Weighted clusters for the mixed-field Ising antiferromagnet on the line graph of the kagome lattice, J = (1, 1, 1), g = 6, h = 1.2

Spins 1/2 with Pauli matrices X, Y, Z sit on the infinite line graph of the kagome lattice (a site on each of its bonds, with two sites joined if those bonds meet). Its 2D cell has six sites (A1 to A6), and A2(0,1) is A2 shifted by (0,1) cells. Each cell's 18 bonds form three symmetry classes:
class 1, J₁ = 1: A1–A3, A1–A5, A2–A4, A2–A6, A3–A5, A4–A6 (making triangles)
class 2, J₂ = 1: A1–A2, A1–A2(0,1), A3–A4, A3–A4(1,0), A5–A6(1,0), A5–A6(0,1) (making chains)
class 3, J₃ = 1: A1–A4, A1–A6(0,1), A2–A3, A2–A5(0,−1), A3–A6(1,0), A4–A5(−1,0) (making hexagons)
H = Σ J ZᵢZⱼ − h Σ Xᵢ − g Σ Zᵢ counts each bond once, with g = 6 and h = 1.2. Bound the ground-state energy per site, e.

Bounds are rounded outwards (lower ones down, upper ones up). Unless stated otherwise, gaps and percentages come from the printed numbers.

Let z₁, z₂, z₃ be the means of ⟨ZZ⟩ over each class, x that of ⟨X⟩ over the sites and m that of ⟨Z⟩ over the sites. Then e = z₁ + z₂ + z₃ − 1.2 x − 6m. A site's X term anticommutes with its half of its bonds plus its Z term, of norm 9. Their squares add, so e ≥ −√(1.2² + 9²) ≥ −9.0797.

Any state bounds e from above. These repeat a unit along the given cell vectors, perhaps with commuting or disjoint gates on top, so that interval arithmetic can evaluate them on the infinite lattice.
optimized unit | repeated by | e ≤
six unentangled spins | (1,0) (0,1) | −3.6071
six spins with 18 commuting gates exp(−iθSᶻSᶻ), one a bond, in local axes | (1,0) (0,1) | −3.6540
one 16-site and one 8-site cluster | (2,0) (0,2) | −3.6451
one 12-site cluster joined by three 4-site gates | (1,0) (1,−2) | −3.6635

For Anderson's cluster bound, spread one cell's total couplings, 6 for z₁, 6 for z₂, 6 for z₃, −7.2 for x and −36 for m, over the matching terms in a cluster, to make an operator W. Averaged over its symmetry copies, ⟨W⟩ = 6e in the ground state, so e ≥ λ/6 for its lowest eigenvalue λ. The weights can be tuned, and other terms added with weights that cancel over equivalent places, since neither changes that average. These are six of 47 clusters tried with tuned weights, each the best trade-off of bound and simplicity in its size range, except IV, picked as a weaker contrast:
I, A1 with two of its six neighbours and two further sites: A1, A3, A5, A4(1,0), A6(1,0)
II, A1 with its six neighbours: A1, A3, A5, A4, A6(0,1), A2, A2(0,1)
III, a class-1 triangle with its six neighbours: A1, A3, A5, A2, A4, A2(0,1), A4(1,0), A6(1,0), A6(0,1)
IV, a class-1 bond with six of its seven neighbours and one further site: A1, A3, A2, A4, A6, A6(1,0), A6(0,1), A2(0,1), A4(1,0)
V, a class-2 bond with its eight neighbours: A1, A2, A3, A4, A5, A6, A5(0,−1), A6(0,1), A1(0,−1), A2(0,1)
VI, a class-1 triangle with its six neighbours and three further sites: A1, A3, A5, A2, A4, A2(0,1), A4(1,0), A6(1,0), A6(0,1), A6, A2(1,0), A4(0,1)

The table has certified lower bounds on e, with the number of free weights in brackets. The gap is from a row's best bound to the best trial state's energy, relative to that energy's magnitude, 3.6635.
cluster | sites | bonds by class | equal weights | tuned weights | added pair terms | added three-site terms | gap | seconds
I | 5 | 4+2+2 | −3.9994 | −3.7014 (6) | −3.6848 (15) | −3.6847 (33) | 0.58% | 0.1
II | 7 | 5+4+4 | −4.2810 | −3.6776 (10) | −3.6703 (33) | −3.6701 (111) | 0.18% | 0.8
III | 9 | 6+6+6 | −4.1097 | −3.6708 (3) | −3.6701 (8) | −3.6700 (22) | 0.18% | 0.6
IV | 9 | 6+4+4 | −4.5284 | −3.6849 (13) | −3.6736 (64) | not run | 0.28% | 3
V | 10 | 8+6+6 | −4.0231 | −3.6717 (16) | −3.6672 (71) | not run | 0.10% | 7
VI | 12 | 12+6+6 | −4.3291 | −3.6702 (6) | −3.6674 (21) | not run | 0.11% | 17
On V, tuned weights close 98% of the gap from −4.0231 and added pair terms 1.3%.

Number the sites of II from 1 to 7. Each row's terms share its weight evenly.
for | terms | equal weight | mean in a ground state of that W | tuned weight
z₁ | 1–2, 1–3 | 2.4 | −0.844 | 4.8
z₁ | 2–3 | 1.2 | 0.807 | 0.4
z₁ | 4–6, 5–7 | 2.4 | 0.933 | 0.8
z₂ | 1–6, 1–7 | 3 | −0.897 | 5
z₂ | 2–4, 3–5 | 3 | 0.869 | 1
z₃ | 1–4, 1–5 | 3 | −0.897 | 5
z₃ | 2–6, 3–7 | 3 | 0.869 | 1
x | 1 | −36/35 | 0.369 | −5.5
x | 2, 3 | −72/35 | 0.428 | −0.8
x | 4, 5 | −72/35 | 0.255 | −0.5
x | 6, 7 | −72/35 | 0.255 | −0.4
m | 1 | −36/7 | −0.924 | −17.4
m | 2, 3 | −72/7 | 0.901 | −6.8
m | 4, 5 | −72/7 | 0.966 | −5.9
m | 6, 7 | −72/7 | 0.966 | −5.9
Equal weights let m be −0.924 on site 1 but 0.966 on the equivalent site 4. Tuning gives these two terms the weights −17 and −3.0, and both means become 0.699 in a mixture of the tuned W's lowest states. With these rounded weights, interval Cholesky factorization proves W ≥ −22.0716, so e ≥ −3.6786. The table's −3.6776 comes from a separate certificate, with the weights tuned to seven decimals.

That optimum still tells apart operators that the lattice makes equivalent. Added terms equalize the sets (a) and (b) in turn, each the best of up to four tried, using six of the 23 further free weights.
set | added terms | mean just before its turn | weight
(a) | Y₁Y₂, Y₁Y₃ | 0.102 | 0.721
(a) | Y₂Y₃ | 0.070 | −1.07
(a) | Y₄Y₆, Y₅Y₇ | 0.136 | 0.349
(b) | X₁Z₂, X₁Z₃ | 0.511 | −1.89
(b) | Z₁X₂, Z₁X₃ | 0.511 | −0.554
(b) | X₂Z₃, Z₂X₃ | 0.529 | 3.156
(b) | X₄Z₆, X₅Z₇ | 0.508 | −0.356
(b) | Z₄X₆, Z₅X₇ | 0.508 | −0.356
The 15 earlier weights are now 2.516, 3.05, 0.434, 4.539, 1.461, 4.539, 1.461, −3.55, −3.369, −0.14, −0.141, −13.89, −11.603, −5.253, −5.254. With this rounding, W ≥ −22.0340, so e ≥ −3.6724, a gain of 0.0062. With unrounded weights, the two steps bring 49% and 51% of the gain. The table's −3.6703 comes from a separate certificate, with all 33 free weights tuned to seven decimals.

The best lower bound is the table's entry for V with added pair terms, whose certificate isn't printed. So −3.6672 ≤ e ≤ −3.6635, which is 0.0564 to 0.0601 below the unentangled state's −3.6071.
uncertified mean | optimum of cluster V | best trial state | difference × coefficient in e
z₁ | 0.4670 | 0.4762 | 0.0092
z₂ | 0.4638 | 0.4738 | 0.0100
z₃ | 0.4616 | 0.4734 | 0.0118
x | 0.6573 | 0.6576 | −0.0004
m | 0.7118 | 0.7163 | −0.0270
The last column adds up to 0.0036, which differs from cluster V's gap of 0.0037 owing to rounding.

Retuning cluster III, without added terms, at other values of h gives these bounds, beside some of its uncertified means:
h | e ≥ | x
0.45 | −3.2177 | 0.54
0.7 | −3.3587 | 0.59
0.95 | −3.5104 | 0.63
1.45 | −3.8385 | 0.68
1.7 | −4.0125 | 0.71
2.2 | −4.3758 | 0.74
Used as a trial state at another h, the original ground state has energy e + (−x)(h − 1.2), which can't be below that row's bound. Since e ≤ −3.6635, h = 1.7 gives x ≤ (−4.0125 + 3.6635)/(−0.5) ≤ 0.698 and h = 0.95 gives x ≥ (−3.5104 + 3.6635)/0.25 ≥ 0.612.